Replacing the long-range repulsion in a C₁₁H₁₁ radical with one square by a short-range lower bound

The molecule is C₁₁H₁₁, with the SMILES [CH2]C1=CC(C(=C)C=CC=C)=C1. Its 11 carbons, numbered in that order, have one π orbital each, and the 11 bonds are 1–2–3–4–5–6, 7–8–9–10, 2–11, 4–11 and 5–7. The Hamiltonian is H = −t Σ hᵢⱼ + U Σ nᵢ↑nᵢ↓ + Σ Vᵢⱼ(nᵢ − 1)(nⱼ − 1), where hᵢⱼ = Σσ (c†ᵢσ cⱼσ + h.c.) hops along a bond. Here t = 2.4 eV and U = 8 eV. The geometry is idealized as flat, with bonds of 1.4 Å, regular rings, radial bonds from the rings and 120° angles in the chains; 3–4–5–7, 4–5–7–8, 5–7–8–9 and 7–8–9–10 are trans. The last sum has each pair of atoms once. At r Å apart, Vᵢⱼ is the screened form U/(2√(1 + 0.6117r²)) rounded to 0.01 eV, which at the shortest distances gives 2.70 eV at 1.40 Å, 2.17 eV at 1.98 Å and 1.87 eV at 2.42 Å.

E₀ is the lowest energy of this finite Pariser–Parr–Pople model with 11 π electrons. How much of the repulsion can a short-range model keep, while staying below it as an operator?

Bounds are rounded outwards (lower ones down, upper ones up), and the uniform repulsion W is rounded down. Errors come from the printed numbers.

Up to one-body terms the repulsion is ½Σᵢⱼ Vᵢⱼnᵢnⱼ, with Vᵢᵢ = U. Some of its rows are:
atom 1: 8.00, 2.70, 1.77, 1.42, 1.03, 0.89, 0.89, 0.72, 0.63, 0.54, 1.77
atom 2: 2.70, 8.00, 2.70, 2.17, 1.42, 1.15, 1.15, 0.89, 0.76, 0.63, 2.70
atom 3: 1.77, 2.70, 8.00, 2.70, 1.77, 1.53, 1.28, 0.99, 0.81, 0.68, 2.17
atom 4: 1.42, 2.17, 2.70, 8.00, 2.70, 1.87, 1.87, 1.31, 1.02, 0.82, 2.70
atom 5: 1.03, 1.42, 1.77, 2.70, 8.00, 2.70, 2.70, 1.87, 1.31, 1.02, 1.77
atom 6: 0.89, 1.15, 1.53, 1.87, 2.70, 8.00, 1.87, 1.66, 1.16, 0.98, 1.28

Put xᵢ = nᵢ − 1, so that Σxᵢ = 0; all eigenvalues below are on such neutral vectors. If V − W is positive semidefinite on them, dropping ½x·(V − W)x can only lower the energy. This is Onsager's argument, and it leaves the repulsion W and a one-body potential. The simpler model's ground state, tried in the full H, also gives an upper bound. A uniform on-site W can be as large as V's least eigenvalue, 4.604 eV, whose charge pattern is (0.09, −0.35, 0.33, −0.53, 0.49, −0.19, −0.26, 0.12, −0.03, −0.004, 0.34). With W = 4.6 eV, the dropped term's mean in H's numerical ground state is spread over V's eigenvectors as follows.

eigenvalue v | ⟨x²⟩ along it | ½(v − 4.6)⟨x²⟩
4.604 | 0.5143 | 0.001
4.806 | 0.5089 | 0.052
4.937 | 0.4772 | 0.080
5.185 | 0.4400 | 0.129
5.504 | 0.3992 | 0.180
5.802 | 0.2848 | 0.171
6.480 | 0.2170 | 0.204
6.655 | 0.1806 | 0.186
8.702 | 0.1076 | 0.221
11.704 | 0.0306 | 0.109

A small semidefinite program then chooses, for each of three ranges, a W that is positive semidefinite on neutral vectors and makes that mean nearly least, and V − W ⪰ 0 is checked exactly after rounding. The table has each entry where some W isn't 0.

atom or pair | V | W on-site | W up to one bond | W up to two bonds
1 | 8.00 | 6.21 | 6.07 | 6.91
2 | 8.00 | 3.94 | 5.37 | 6.35
3 | 8.00 | 5.09 | 5.61 | 5.49
4 | 8.00 | 4.40 | 5.06 | 5.74
5 | 8.00 | 4.06 | 5.28 | 5.73
6 | 8.00 | 5.48 | 5.88 | 6.24
7 | 8.00 | 4.90 | 5.32 | 5.67
8 | 8.00 | 4.74 | 5.22 | 5.92
9 | 8.00 | 4.49 | 5.72 | 6.84
10 | 8.00 | 5.77 | 6.30 | 7.14
11 | 8.00 | 5.11 | 5.54 | 5.79
1–2 | 2.70 | 0 | 0.62 | 1.39
2–3 | 2.70 | 0 | 0.35 | 0.73
2–11 | 2.70 | 0 | 0.35 | 0.90
3–4 | 2.70 | 0 | 0.34 | 0.41
4–5 | 2.70 | 0 | 0.30 | 0.70
4–11 | 2.70 | 0 | 0.26 | 0.58
5–6 | 2.70 | 0 | 0.41 | 0.84
5–7 | 2.70 | 0 | 0.34 | 0.61
7–8 | 2.70 | 0 | 0.28 | 0.59
8–9 | 2.70 | 0 | 0.33 | 1.18
9–10 | 2.70 | 0 | 0.84 | 1.74
1–3 | 1.77 | 0 | 0 | 0.21
1–11 | 1.77 | 0 | 0 | 0.38
2–4 | 2.17 | 0 | 0 | 0.33
3–5 | 1.77 | 0 | 0 | −0.03
3–11 | 2.17 | 0 | 0 | 0.04
4–6 | 1.87 | 0 | 0 | 0.25
4–7 | 1.87 | 0 | 0 | 0.24
5–8 | 1.87 | 0 | 0 | 0.01
5–11 | 1.77 | 0 | 0 | 0.04
6–7 | 1.87 | 0 | 0 | 0.14
7–9 | 1.87 | 0 | 0 | 0.29
8–10 | 1.87 | 0 | 0 | 0.60

Each interacting model's energy is certified by Barta's inequality in Lieb's cone of spin-reflection-positive states, in about 1.0 s. The best determinant found gives −17.837 eV, which is 1.886 eV above the last row's upper bound. Errors are measured from that bound, as shares of this correlation energy.

W | largest eigenvalue of V − W | dropped term's mean in H's state | Σ⟨nᵢ↑nᵢ↓⟩ in the simpler model | E₀ ≥ | E₀ ≤ | lower bound's error
none (Hartree) | 11.70 | 8.602 | 2.62 | −31.201 | −16.690 | 609%
uniform on-site | 7.10 | 1.333 | 1.75 | −21.167 | −19.599 | 77%
on-site | 6.84 | 0.951 | 1.68 | −20.745 | −19.645 | 54%
up to one bond | 5.29 | 0.461 | 1.64 | −20.206 | −19.700 | 26%
up to two bonds | 3.37 | 0.222 | 1.60 | −19.951 | −19.717 | 12%
all of V | 0.00 | 0.000 | 1.58 | −19.724 | −19.723 | –

Cutting V off in the fluctuations x, while keeping the one-body potential, isn't safe. Taking U alone or U and the bonds' Vᵢⱼ as W leaves least eigenvalues of −3.40 and −3.63 eV in V − W, and gives energies of about −16.186 and −19.492 eV, both above E₀.